Casimir bounds for V₁₀ as a 10-site fragment of the triangular lattice

All 10 sites are V⁴⁺ (s = 1/2). H = Σ J Sᵢ·Sⱼ over 13 bonds (model values, cm⁻¹):
J = 120 on 1–5, 2–6, 4–5, 5–6, 5–9, 6–7, 6–10
J = 40 on 1–4, 2–7, 3–4, 4–9, 7–8, 7–10
Bound E₀, the lowest of its 1024 energies, by splitting H into solvable pieces.

Bounds are rounded outwards (lower ones down, upper ones up). Gaps, the slack and its shares come from the printed numbers.

If H is a sum of pieces, E₀ is at least the sum of their lowest eigenvalues. S(A) sums the spins on the sites A, so S(A)² = Σ s(s+1) + 2Σ Sᵢ·Sⱼ. Two such spins of sizes a and b, coupled to c (written a ⊗ b → c), have S(A)·S(B) = [c(c+1) − a(a+1) − b(b+1)]/2. Images are under the 8 symmetries generated by (2 10) and (1 2)(3 8)(4 7)(5 6)(9 10).

Minimizing each bond, E₀ ≥ −6×40×(1/2)×(1/2 + 1) − 7×120×(1/2)×(1/2 + 1) = −810. That would need S₄·S(1,3,5,9) = −4×0.75 = −3, below its minimum −1.5.

A star is a site with some of its neighbours. A linear program shares the couplings among stars:
  60 S₅·S(1,4,6,9) ≥ −60×(1/2)×(2 + 1) = −90; likewise S₆·S(2,5,7,10)
  40 S₄·S(1,3,9) ≥ −40×(1/2)×(3/2 + 1) = −50; likewise S₇·S(2,8,10)
  60 S₅·S(1,4,9) ≥ −60×(1/2)×(3/2 + 1) = −75; likewise S₆·S(2,7,10)
Pairs in several pieces get their full J: 2×60 = 120 on 1–5, 4–5, 5–6 (and pairs equivalent by symmetry). So E₀ ≥ −2×90 − 2×50 − 2×75 = −430. No weights do better: ⟨Sᵢ·Sⱼ⟩ = −0.5 on 1–4, 1–5, 2–6, 2–7, 4–9, 5–9, 6–10, 7–10; −0.25 on 3–4, 4–5, 5–6, 6–7, 7–8 obeys all such inequalities at this energy. But it makes S(1,4,5)² = 2.25 + 2×(−2×0.5 − 0.25) = −0.25, below its minimum 0.75.

Adding triangles:
  60 S₅·S(1,6,9) ≥ −60×(1/2)×(3/2 + 1) = −75; likewise S₆·S(2,5,10)
  20 S(1,4,5)² ≥ 20×(1/2)×(3/2) = 15; likewise S(2,6,7)², S(4,5,9)² and S(6,7,10)²
  40 S₄·S(3,5) ≥ −40×(1/2)×(1 + 1) = −40; likewise S₇·S(6,8)
  20 S₅·S(1,9) ≥ −20×(1/2)×(1 + 1) = −20; likewise S₆·S(2,10)
Pairs in several pieces get their full J: 60 + 40 + 20 = 120 on 1–5; 3×40 = 120 on 4–5; 2×60 = 120 on 5–6 (and pairs equivalent by symmetry). Subtract the squares' s(s+1) terms, 240×0.75 = 180. So E₀ ≥ −2×75 + 4×15 − 2×40 − 2×20 − 180 = −390. Bicliques such as S(1,9)·S(4,5) gain nothing.

S(A)², S(B)² and S(A)·S(B) commute, so mixed pieces are solvable too, bonded or not:
  60 S₅·S(1,4,6,9) + 7.5 S(1,4,6,9)² is least at 1/2 ⊗ 2 → 3/2: 60×(−1.5) + 7.5×6 = −45 [2 images]
  60 S₅·S(1,4,9) + 10 S(1,4,9)² is least at 1/2 ⊗ 3/2 → 1: 60×(−1.25) + 10×3.75 = −37.5 [2 images]
  −15 S₅·S(2,7,10) + 2.5 S(2,7,10)² is least at 1/2 ⊗ 3/2 → 2: −15×0.75 + 2.5×3.75 = −1.875 [2 images]
  −40 S₁·S₉ ≥ −40×(1/2)×(1/2) = −10; likewise S₂·S₁₀
  40 S₃·S₄ ≥ −40×(1/2)×(1/2 + 1) = −30; likewise S₇·S₈
Pairs in several pieces get their full J: 20 + 15 + 5 = 40 on 1–4; 2×60 = 120 on 1–5, 4–5, 5–6; 15 − 15 = 0 on 1–6, 4–6; 20 + 15 + 5 − 40 = 0 on 1–9 (and pairs equivalent by symmetry). Subtract the squares' s(s+1) terms, 135×0.75 = 101.25. So E₀ ≥ −2×45 − 2×37.5 − 2×1.875 − 2×10 − 2×30 − 101.25 = −350.

Any state's mean energy bounds E₀ from above. A collinear state with 2, 3, 5, 7, 10 down frustrates 1–4, 2–7, 4–9, 7–10 and gives −7×30 − 2×10 + 4×10 = −190. In a coupled state Sᵢ acts as gᵢS(A) (projection theorem), with g = 1 at first. Joining A to B adds the energy K times the product S(A)·S(B), where K = Σ J gᵢgⱼ over the bonds between them:
  Align S(1,6,9) to 3/2: g = 1/3.
  Align S(2,5,10) to 3/2: g = 1/3.
  S₃ with S₄, 1/2 ⊗ 1/2 → 0: product (0 − 0.75 − 0.75)/2 = −0.75, K = 40, energy −30.
  S₇ with S₈, 1/2 ⊗ 1/2 → 0: product (0 − 0.75 − 0.75)/2 = −0.75, K = 40, energy −30.
  S(1,6,9) with S(2,5,10), 3/2 ⊗ 3/2 → 0: product (0 − 3.75 − 3.75)/2 = −3.75, K = 5×120×(1/3)×(1/3) = 200/3, energy −250.
So E₀ ≤ −2×30 − 250 = −310, with S = 0.

method | certified E₀ | relative gap to −331.99
13 bonds | ≥ −810.00 | 144%
+ 48 stars | ≥ −430.00 | 30%
+ 4 triangles | ≥ −390.00 | 17%
+ 2 bicliques | ≥ −390.00 | 17%
10 pieces as above | ≥ −350.00 | 5.4%
SDP, ⟨O†O⟩ ≥ 0 for O linear in the spins (17 moments, <0.1 s) | ≥ −570.01 | 72%
SDP, O quadratic (175 moments, 0.2 s) | ≥ −333.63 | 0.49%
collinear | ≤ −190.00 | 43%
coupled | ≤ −310.00 | 6.6%
diagonalization (blocks ≤ 90, <0.1 s) | −332.00 to −331.99 | 0

Uncertified ⟨Sᵢ·Sⱼ⟩, averaged over images, in the ground state (coupled state in brackets): 0.064 (0.000) on 1–4, −0.453 (−0.417) on 1–5, −0.714 (−0.750) on 3–4, −0.167 (0.000) on 4–5, −0.230 (−0.417) on 5–6. The last split's slack, −331.99 + 350 = 18.01, divides among its pieces by how far their means in that state (from unrounded correlations) exceed their minima:
piece | mean | minimum | share with images
60 S₅·S(1,4,9) + 10 S(1,4,9)² | −34.33 | −37.5 | 35%
−15 S₅·S(2,7,10) + 2.5 S(2,7,10)² | 0.5 | −1.875 | 26%
60 S₅·S(1,4,6,9) + 7.5 S(1,4,6,9)² | −43.0 | −45 | 22%
40 S₃·S₄ | −28.57 | −30 | 16%
−40 S₁·S₉ | −10 | −10 | 0%
Rounding makes the shares total 99%.

Diagonalization finds S = 0 for the ground state. It puts other total spins, led by 1, above −323.98, so at least 8.01 cm⁻¹ higher.